A particle in a floor plan of nine rectangles

· A · · ·
· B C D ·
E F G H I

The columns are 1, 1, 3, 2 and 1 wide, and the rows, from the top, 3, 4 and 2 high. Bound the lowest eigenvalue λ of the continuum −∇² in the lettered region, with ψ = 0 on its walls. Then bound the probabilities of some well-occupied rectangles.

Bounds, including those on probabilities, are rounded outwards (lower ones down, upper ones up). Gaps and the probabilities' ranges come from the printed bounds.

Enlarging the region lowers λ, so the enclosing 8×9 box gives λ ≥ π²(1/64 + 1/81) ≥ 0.2760. Rounding it into a disc of the same area 43 also lowers it (Faber–Krahn), so λ ≥ 2.4048²π/43 ≥ 0.4225. Along a wall-to-wall chord of length ℓ, the kinetic energy is at least π²/ℓ² per unit probability. Summed over the axis-parallel chords through a point, 1/ℓ² is 1/81 + 1/64 = 145/5184 in F; 1/81 + 1/36 = 13/324 in B; 1/64 + 1/36 = 25/576 in G and H; 1/36 + 1/36 = 1/18 in C and D; 1/64 + 1/4 = 17/64 in E and I; 1/81 + 1 = 82/81 in A. So λ ≥ 145π²/5184 ≥ 0.2760.

The inscribed 6×6 rectangle BCDFGH gives λ ≤ π²/18 ≤ 0.5484. A better trial state mixes the normalized ground states of two rectangles, each extended by zero: u₁ on BCDFGH (6×6, level 0.5484) and u₂ on EFGHI (8×2, level 2.622). Where they overlap, (∫uᵢuⱼ, ∫∇uᵢ·∇uⱼ) is (0.345, 0.148) for u₁u₂. These are rounded to the safe side, and ψ = 50u₁ + u₂ has ∫ψ² ≥ 2535.5 and ∫|∇ψ|² ≤ 1388.422, so λ ≤ 0.5476.

Hersch's method gives each shared edge its own number p, and adds p∫ψ² over that edge to the energy on one side and −p∫ψ² on the other, which changes nothing in total. Each rectangle then separates into intervals with these Robin coefficients at their ends (∞ at walls), and λ is at least the lowest rectangle's level. The table gives each interval's two coefficients and its ground state, with rounded constants and coordinates measured within the rectangle, and adds up the exact levels, each rounded down.

rectangle | x ends: ground state | y ends: ground state | level ≥
A | (∞, ∞): sin(πx) | (−3.055, ∞): sinh(3.05(3−y)) | 9.8696 − 9.3331 = 0.5365
B | (∞, −0.862): sin(0.635x) | (−0.001, 3.055): sin(0.362(4−y) + 0.12) | 0.4027 + 0.1313 = 0.5340
C | (0.862, 0.288): sin(0.514x + 0.54) | (0.28, ∞): sin(0.517(4−y)) | 0.2645 + 0.2671 = 0.5316
D | (−0.288, ∞): sin(0.541(2−x)) | (0.199, ∞): sin(0.489(4−y)) | 0.2923 + 0.2393 = 0.5316
E | (∞, −1.574): sinh(1.39x) | (∞, ∞): sin(πy/2) | −1.9326 + 2.4674 = 0.5348
F | (1.574, −0.655): sinh(0.293x + 0.19) | (∞, 0.001): sin(0.786y) | −0.0859 + 0.6178 = 0.5319
G | (0.655, 0.259): cos(0.479x − 0.94) | (∞, −0.28): sin(0.550y) | 0.2290 + 0.3024 = 0.5314
H | (−0.259, 1.574): sin(0.362(2−x) + 0.23) | (∞, −0.199): sin(0.633y) | 0.1308 + 0.4008 = 0.5316
I | (−1.574, ∞): sinh(1.39(1−x)) | (∞, ∞): sin(πy/2) | −1.9326 + 2.4674 = 0.5348

Hence λ ≥ 0.5314, set by G. Subdividing tightens this. Each row below uses the optimal p on its grid for the lower bound, and Rayleigh–Ritz with piecewise biquadratic functions for the upper one. Graded parts grow as 1:3:5:… from both ends.

parts per side | numbers p | functions | lower | upper | gap/upper | time
1 | 10 | 21 | 0.5317 | 0.5424 | 2.0% | 7 ms
2 equal | 56 | 113 | 0.5338 | 0.5388 | 0.93% | 20 ms
4 equal | 256 | 513 | 0.5357 | 0.5381 | 0.45% | 40 ms
8 equal | 1088 | 2177 | 0.5368 | 0.5379 | 0.20% | 0.1 s
8 graded | 1088 | 2177 | 0.53729 | 0.53776 | 0.087% | 0.1 s
16 graded | 4480 | 8961 | 0.53759 | 0.53773 | 0.026% | 0.6 s

The certificate's 0.5314 closes 95% of the gap between Faber–Krahn's 0.4225 and the upper bound 0.53773.

Add a potential ±v where the ground state has probability P. As a trial state it gives λ(±v) ≤ λ ± vP, so with λ ≤ 0.53773, Hersch's lower bounds on λ(+v) and λ(−v) confine P.

place | v | λ(+v) ≥ | λ(−v) ≥ | proved range of P | best trial state
C | 0.05 | 0.56763 | 0.50666 | 59.8% to 62.2% | 61.0%
G | 0.05 | 0.54512 | 0.52950 | 14.7% to 16.5% | 15.6%
D | 0.05 | 0.54509 | 0.52950 | 14.7% to 16.5% | 15.6%
H | 0.1 | 0.54175 | 0.53285 | 4.0% to 4.9% | 4.4%